Ground-state bootstrap of a double well coupled to two harmonic modes

On the whole of ℝ³, with ħ = 1, H = ½(p_x² + p_y² + p_z²) + V and
  V = 0.5(x² − 2)² + 3y² + 3x²y² + 0.25(z − y)².
Bound the ground energy E₀ on both sides.

Bounds, including derived ones, are rounded outwards (lower ones down, upper ones up). Widths and growth factors come from the printed numbers, and keep two significant digits.

Expanded, V = 0.5x⁴ + 3x²y² − 2x² + 3.25y² − 0.5yz + 0.25z² + 2. The ground state is invariant under x → −x and (y, z) → (−y, −z). The partial derivatives of V are
  V_x = 2x³ + 6xy² − 4x
  V_y = 6x²y + 6.5y − 0.5z
  V_z = −0.5y + 0.5z
Stationarity, ⟨[H, O]⟩ = 0, gives
  O = xp_x: ⟨p_x²⟩ = 2⟨x⁴⟩ + 6⟨x²y²⟩ − 4⟨x²⟩
  O = yp_y: ⟨p_y²⟩ = 6⟨x²y²⟩ + 6.5⟨y²⟩ − 0.5⟨yz⟩
  O = zp_z: ⟨p_z²⟩ = −0.5⟨yz⟩ + 0.5⟨z²⟩
  O = yp_z − zp_y: −6⟨x²yz⟩ − 0.5⟨y²⟩ − 6⟨yz⟩ + 0.5⟨z²⟩ = 0
So E₀ = ⟨ε⟩, with ε = 1.5x⁴ + 9x²y² − 4x² + 6.5y² − yz + 0.5z² + 2.

Every state has ⟨O†O⟩ ≥ 0, and the ground state also has ⟨O†[H, O]⟩ ≥ 0, as O cannot lower its energy. For O = ∂_x + W, with a polynomial W, these are ⟨P⟩ ≥ 0 and ⟨N⟩ ≥ 0, where
  P = xV_x + W² − W_x, N = ½V_xx − 2WV_x + 0.5|∇W|², and likewise in the other variables.

From below:
  O = ∂_x + 0.24x: P₁ = 2x⁴ + 6x²y² − 3.9424x² − 0.24
  O = ∂_y + 2.5y − 0.15z: P₂ = 6x²y² + 12.75y² − 1.25yz + 0.0225z² − 2.5
  O = ∂_z − 0.15y + 0.67z: P₃ = 0.0225y² − 0.701yz + 0.9489z² − 0.67
  ε − 0.5P₁ − 0.5P₂ − 0.5P₃ = 0.5x⁴ + 3x²y² − 2.0288x² + 0.11375y² − 0.0245yz + 0.0143z² + 3.705
This equals 1.6 + 3x²y² + Σ vᵀGv, where the positive pivots of G's Gaussian elimination show that it is a sum of squares:
  v = (x², 1), G = [0.5, −1.0144; −1.0144, 2.105], pivots ≈ 0.50, 0.047
  v = (z, y), G = [0.0143, −0.01225; −0.01225, 0.11375], pivots ≈ 0.014, 0.10
Hence E₀ ≥ 1.6.

Give weight 1 to x and y and weight 2 to z and each momentum. Both conditions, for all O up to a total weight, and stationarity, for products of two such O, form a semidefinite program in the moments. Its least and greatest ⟨H⟩ bound E₀, and its duals are checked exactly. The width between the bounds is relative to the zero-point energy, E₀ − min V ≈ 3.29.

constraints | free moments | lower | upper | width | seconds
⟨V⟩ with position moments only | 7 | 0 | none | — | 0.06
weight 2, without ⟨O†[H, O]⟩ ≥ 0 | 7 | 1.67 | none | — | 0.07
weight 2 (10 operators) | 7 | 1.67 | 3.84 | 0.66 | 0.1
weight 3 (22 operators) | 20 | 3.235 | 3.56 | 0.099 | 0.2
weight 4 (49 operators) | 38 | 3.29144 | 3.370 | 0.024 | 0.6
weight 5 (91 operators) | 81 | 3.292239 | 3.29240 | 4.9×10⁻⁵ | 4
weight 6 (168 operators) | 131 | 3.29225085 | 3.29225095 | 3.0×10⁻⁸ | 37

Trial states give E₀ ≤ 3.331 (Hartree product) and E₀ ≤ 3.29225152 (34 oscillator states a variable). The bootstrap's upper bound passes the first at weight 5.

With constraints left out at weight 5, each bound's distance from the opposite end of the best interval, [3.29225085, 3.29225095], grows by the factor in brackets:

restriction | lower | upper
momenta appear in no product | 3.215 (×6500) | 3.65 (×2400)
no O above weight 2 mixes variables | 3.243 (×4100) | 3.49 (×1300)
⟨O†O⟩ only without momenta | 3.29209 (×13) | 3.2992 (×47)
⟨O†[H, O]⟩ ≥ 0 only to weight 4, stationarity kept | 3.29144 (×68) | 3.370 (×520)
no O of weight 5 acts on x | 3.29155 (×59) | 3.366 (×490)

The same constraints bound other means. The further columns are uncertified.

mean of | certified at weight 5 | a loose optimum at weight 2, without ⟨O†[H, O]⟩ ≥ 0 | Hartree product state
x² | [0.95969, 0.95993] | 2.030 | 0.94
y² | [0.15129, 0.15131] | 0.20 | 0.14
z² | [0.72335, 0.72337] | 0.73 | 0.71
x²y² | [0.12344, 0.12348] | 0 within 10⁻⁴ | 0.14
yz | [0.02734, 0.02736] | 0.045 | 0 within 10⁻⁴
x²z² | [0.69201, 0.69218] | not fixed | 0.67
x⁴ | [1.80145, 1.80204] | 4.122 | 1.73
p_x² | [0.50481, 0.50523] | 0.12 | 0.51

The loose optimum has ⟨x⁴⟩/⟨x²⟩² = 1.00, as if |x| took a single value, while the true ratio is in [1.954, 1.957]. O = x − 0.1x³ − 0.04xy² has zero mean, ⟨O[H, O]⟩ ≤ 0.2891 and ⟨O²⟩ ≥ 0.6363, so E₁ − E₀ ≤ 0.455 (diagonalization gives 0.439). The harmonic approximation min V + ½Σω, with min V ≈ 0 and ω ≈ 0.70, 2.83, 4.30, gives 3.915, which is provably too high.